A trapped particle with a non-parabolic dispersion

(a) A particle in three dimensions has the energy K + 9r², with ħ = 1 and K = 9p⁸ − 81p², where p is the size of its momentum. Enclose its lowest level with angular momentum ℓ = 3, written 9E₀.
(b) As in (a), with K = 18p⁸ − 81p².
(c) As in (a), with K = 36p⁸ − 81p².

Bounds are rounded outwards (lower ones down, upper ones up). Gaps and percentages come from the rounded numbers as printed.

(a) In momentum space the trap acts as the kinetic energy and K as the potential. Renaming p as r and dividing by 9 gives H = −∇² + V. Here V = r⁸ − 9r². Writing ψ = r³Yf(r), with Y a spherical harmonic, makes f a radial function in 9 dimensions, with ∇²f = f″ + 8f′/r and weight r⁸.

For real W(r), integrating ‖f′ + Wf‖² by parts gives H = A†A + U, with A = d/dr + W and U = V + div W − W², where div W = W′ + 8W/r (it is enough to treat f that vanish near r = 0). As A†A ≥ 0, E₀ ≥ inf U, and a number lies under U if the difference can be written with no negative term.

With W = ar, U = r⁸ − (a² + 9)r² + 9a, and inf U is largest near a = 2.79. For W = 3r,
  div W = 27 and W² = 9r²
  U = r⁸ − 18r² + 27
  U − 14/3 = r⁸ − 18r² + 67/3 = (r² − 5/3)²(r⁴ + 10r²/3 + 251/36) + (49/36)(r² − 31/21)² ≥ 0
so E₀ ≥ 14/3 > 4.66.

Upper bound. The mean energy of any trial state is at least E₀. Take f = φ = r^(7/2) e^(−3r²), so that f′/φ = 7/(2r) − 6r. Averaging over the normalized φ², ⟨rⁿ⁺²⟩/⟨rⁿ⟩ = (n + 16)/12, so ⟨1/r²⟩ = 6/7, ⟨r²⟩ = 4/3 and ⟨r⁸⟩ = 55/9. Then
  kinetic = ⟨36r² − 42 + 49/(4r²)⟩ = 48 − 42 + 21/2 = 33/2
  potential = ⟨r⁸ − 9r²⟩ = 55/9 − 12 = −53/9
and E₀ ≤ 33/2 − 53/9 = 191/18 < 10.62.

So 4.66 ≤ E₀ ≤ 10.62, a gap of 31% of the height above the bottom of the well (19.0). Numerically (uncertified) E₀ ≈ 10.112. On the same scale the lower bound misses it by 29%, and the upper by 2.7%.

(b) Here V = 2r⁸ − 9r².

With W = ar, U = 2r⁸ − (a² + 9)r² + 9a, and inf U is largest near a = 3.32. For W = 3r,
  div W = 27 and W² = 9r²
  U = 2r⁸ − 18r² + 27
  U − 93/10 = 2r⁸ − 18r² + 177/10 = 2(r⁴ − 7/4)² + 7(r² − 9/7)² + 1/280 ≥ 0
so E₀ ≥ 93/10 = 9.3.

Upper bound. Take f = φ = r^(5/2) e^(−3r²), so that f′/φ = 5/(2r) − 6r. Averaging over the normalized φ², ⟨rⁿ⁺²⟩/⟨rⁿ⟩ = (n + 14)/12, so ⟨1/r²⟩ = 1, ⟨r²⟩ = 7/6 and ⟨r⁸⟩ = 35/9. Then
  kinetic = ⟨36r² − 30 + 25/(4r²)⟩ = 42 − 30 + 25/4 = 73/4
  potential = ⟨2r⁸ − 9r²⟩ = 70/9 − 21/2 = −49/18
and E₀ ≤ 73/4 − 49/18 = 559/36 < 15.53.

So 9.30 ≤ E₀ ≤ 15.53, a gap of 28% of the height above the bottom of the well (22.1). Numerically (uncertified) E₀ ≈ 15.042. On the same scale the lower bound misses it by 26%, and the upper by 2.2%.

(c) Here V = 4r⁸ − 9r².

With W = ar, U = 4r⁸ − (a² + 9)r² + 9a, and inf U is largest near a = 3.91. For W = 4r,
  div W = 36 and W² = 16r²
  U = 4r⁸ − 25r² + 36
  U − 71/5 = 4r⁸ − 25r² + 109/5 = 4(r⁴ − 4/3)² + (32/3)(r² − 75/64)² + 233/5760 ≥ 0
so E₀ ≥ 71/5 = 14.2.

Upper bound. Take f = φ = r^(5/2) e^(−7r²/2), so that f′/φ = 5/(2r) − 7r. Averaging over the normalized φ², ⟨rⁿ⁺²⟩/⟨rⁿ⟩ = (n + 14)/14, so ⟨1/r²⟩ = 7/6, ⟨r²⟩ = 1 and ⟨r⁸⟩ = 720/343. Then
  kinetic = ⟨49r² − 35 + 25/(4r²)⟩ = 49 − 35 + 175/24 = 511/24
  potential = ⟨4r⁸ − 9r²⟩ = 2880/343 − 9 = −207/343
and E₀ ≤ 511/24 − 207/343 = 170305/8232 < 20.7.

So 14.2 ≤ E₀ ≤ 20.7, a gap of 25% of the height above the bottom of the well (25.7). Numerically (uncertified) E₀ ≈ 20.17. On the same scale the lower bound misses it by 23%, and the upper by 2.1%.